A moment bootstrap for the spinless t–V model on the anisotropic triangular lattice at n = 2/3

Spinless fermions move on an infinite two-dimensional lattice. The bond vectors, in the lattice basis, are of two types:
  α (sides): (1,0), (0,1), with t = 1, V = 4
  β (one diagonal): (1,1), with t = 0.8, V = 3.2
Each site has six bonds.

  H = Σ_bonds [−t T_ij + V n_i n_j],

with T_ij = c†_i c_j + h.c. and n_i = c†_i c_i. There are n = 2/3 fermions per site, and e is the ground-state energy per site. Which families of operators raise the lower bound on e most?

Bounds on e are rounded outwards (lower ones down, upper ones up). Gaps and percentages come from the rounded bounds.

For any operators O_a, the matrix ⟨O_a† O_b⟩ is positive semidefinite. The expectation values (moments) of a ground state averaged over the symmetries of H obey this. So the least energy of all symmetric moments that do, and that have the given density, is a lower bound, which a sum of squares certifies. Sites are named by position, so 10 is the site at (1,0). The equation of motion
  [c(11), H] = −0.8 [c(00) + c(22)] − [c(01) + c(10) + c(12) + c(21)] + 3.2 [n(00) + n(22)] c(11) + 4 [n(01) + n(10) + n(12) + n(21)] c(11)
suggests which O to try.

Positive density matrices on single bonds, kept throughout, give e ≥ 1.8666. At that optimum the amplitudes g = ⟨c†_i c_j⟩ around a site have Σg² = 6 × 0.3333² ≈ 0.667, above Pauli's limit ⟨n⟩(1 − ⟨n⟩) = 0.667 × 0.333 ≈ 0.222. Operators are taken from windows: those of radius 0 to 4, counted in bonds, around the sites 00 11 hold 2, 10, 24, 44 and 70 sites. Taking as O every c_i and c†_i in the largest window gives 2.9926. With windows of radius 0, 1, 2, 3 and 4 this bound is 1.8666, 2.8622, 2.9622, 2.9843 and 2.9926.

Upper bounds come from trial states. Uncorrelated sites, filled at random, have energy 224/45. A Hartree–Fock state in a tripled cell (densities that differ by up to 0.92 on equivalent sites) gives e ≤ 3.5510. Separate strips holding 8/9 of the bonds, in matrix-product states of bond dimension 50, give e ≤ 3.8404. A gap is the distance from a lower bound to 3.5510, relative to the energy 224/45 − 3.5510 ≈ 1.4268 gained over the uncorrelated sites.

Each round now tries every remaining family and keeps the best. One-site operators fill the window of radius 2, and the others that of radius 1, which has 19 bonds. Here a pair i, j is a bond; a triple i, j, k is any three connected sites; l is two bonds from i; ñ_i = n_i − ½. Adjoints are included. The 6-site ρ is the density matrix of the sites 00 01 02 10 11 12. A ground state also has ⟨[H, O]⟩ = 0, which is tried for number-conserving O of low degree whose equation needs no new moments. Trials above a size limit were skipped. Each entry is the rise of the rounded lower bound, in percent of the distance 0.5584 from 2.9926 to the upper bound, and 0 stands for anything under 0.05.
family | new moments at first | round 1 | round 2 | round 3 | round 4 | round 5 | round 6
{n_i, c†_i c_j} | 100 | 59.2 | 9.2 | 1.0 | kept | kept | kept
c_i c_j | 28 | 18.6 | 0 | 0 | 0 | 0 | 0
ñ_i c_j | 232 | 73.3 | kept | kept | kept | kept | kept
ñ_i ñ_j | 25 | 0 | 0 | 0 | 0.3 | 0.3 | kept
c†_i c_j c_k | 1242 | 0 | not tried | not tried | not tried | not tried | not tried
ñ_i ñ_j c_k | 1408 | 31.2 | not tried | not tried | not tried | not tried | not tried
c_i c_j c_k | 229 | 0 | 0 | 0 | 0 | 0 | 0
c†_i c_l | 69 | 0 | 0 | 0 | 0.3 | 0.2 | 0.4
c_i c_l | 42 | 0 | 0 | 0 | 0 | 0 | 0
ñ_i c_l | 357 | 0 | 13.1 | kept | kept | kept | kept
6-site ρ | 234 | 63.2 | 8.8 | 0.6 | 0.5 | kept | kept
⟨[H, O]⟩ = 0 | 0 | no equations | no equations | no equations | 0.2 | 0.3 | 0.2
Once ñ_i c_j is in, the gain from ñ_i c_l grows from 0% to 13.1%. Most of what 6-site ρ offered in round 1 is also supplied by ñ_i c_j. Most of what {n_i, c†_i c_j} offered in round 1 is also supplied by ñ_i c_j.

In the ladder each row adds to those above it. The last columns are some uncertified means at one optimum. Sums and limits use their unrounded values.
added | moments | largest matrix | seconds for this solve alone | lower bound | gap | T_ij on α | n_i n_j on α | T_ij on β | n_i n_j on β | Σg² | Pauli's limit
bonds only | 5 | 2 | <0.1 | 1.8666 | 118% | 0.667 | 0.333 | 0.667 | 0.333 | 0.667 | 0.222
c_i | 72 | 70 | 0.1 | 2.9926 | 39% | 0.314 | 0.333 | 0.140 | 0.333 | 0.109 | 0.222
ñ_i c_j | 304 | 108 | 0.4 | 3.4020 | 10% | 0.228 | 0.344 | 0.096 | 0.369 | 0.057 | 0.222
ñ_i c_l | 698 | 146 | 1 | 3.4752 | 5.3% | 0.184 | 0.346 | 0.088 | 0.357 | 0.038 | 0.222
{n_i, c†_i c_j} | 769 | 146 | 1 | 3.4810 | 4.9% | 0.186 | 0.346 | 0.088 | 0.361 | 0.039 | 0.222
6-site ρ | 937 | 146 | 2 | 3.4837 | 4.7% | 0.182 | 0.346 | 0.092 | 0.360 | 0.037 | 0.222
ñ_i ñ_j | 977 | 146 | 2 | 3.4851 | 4.6% | 0.183 | 0.347 | 0.090 | 0.359 | 0.037 | 0.222
c†_i c_l | 1073 | 146 | 3 | 3.4873 | 4.5% | 0.181 | 0.346 | 0.090 | 0.359 | 0.037 | 0.222

From the bound 3.4873 after round 6, leaving out c_i costs 0.0253; ñ_i c_j costs 0.0193; ñ_i c_l costs 0.0150; {n_i, c†_i c_j} costs 0.0089; 6-site ρ costs 0.0026; ñ_i ñ_j costs 0.0025; c†_i c_l costs 0.0022.

The gap 0.0637 of the best bound splits among the terms of H by the difference of their uncertified means:
term | coefficient per site | mean in the bound | in the best trial state | part of the gap
T_ij on α bonds | −2 | 0.1810 | 0.1302 | 0.1016
n_i n_j on α bonds | 8 | 0.3465 | 0.3441 | −0.0192
T_ij on β bonds | −0.8 | 0.0896 | 0.0702 | 0.0155
n_i n_j on β bonds | 3.2 | 0.3591 | 0.3484 | −0.0342

Result: 3.4873 ≤ e ≤ 3.5510, a gap of 4.5%.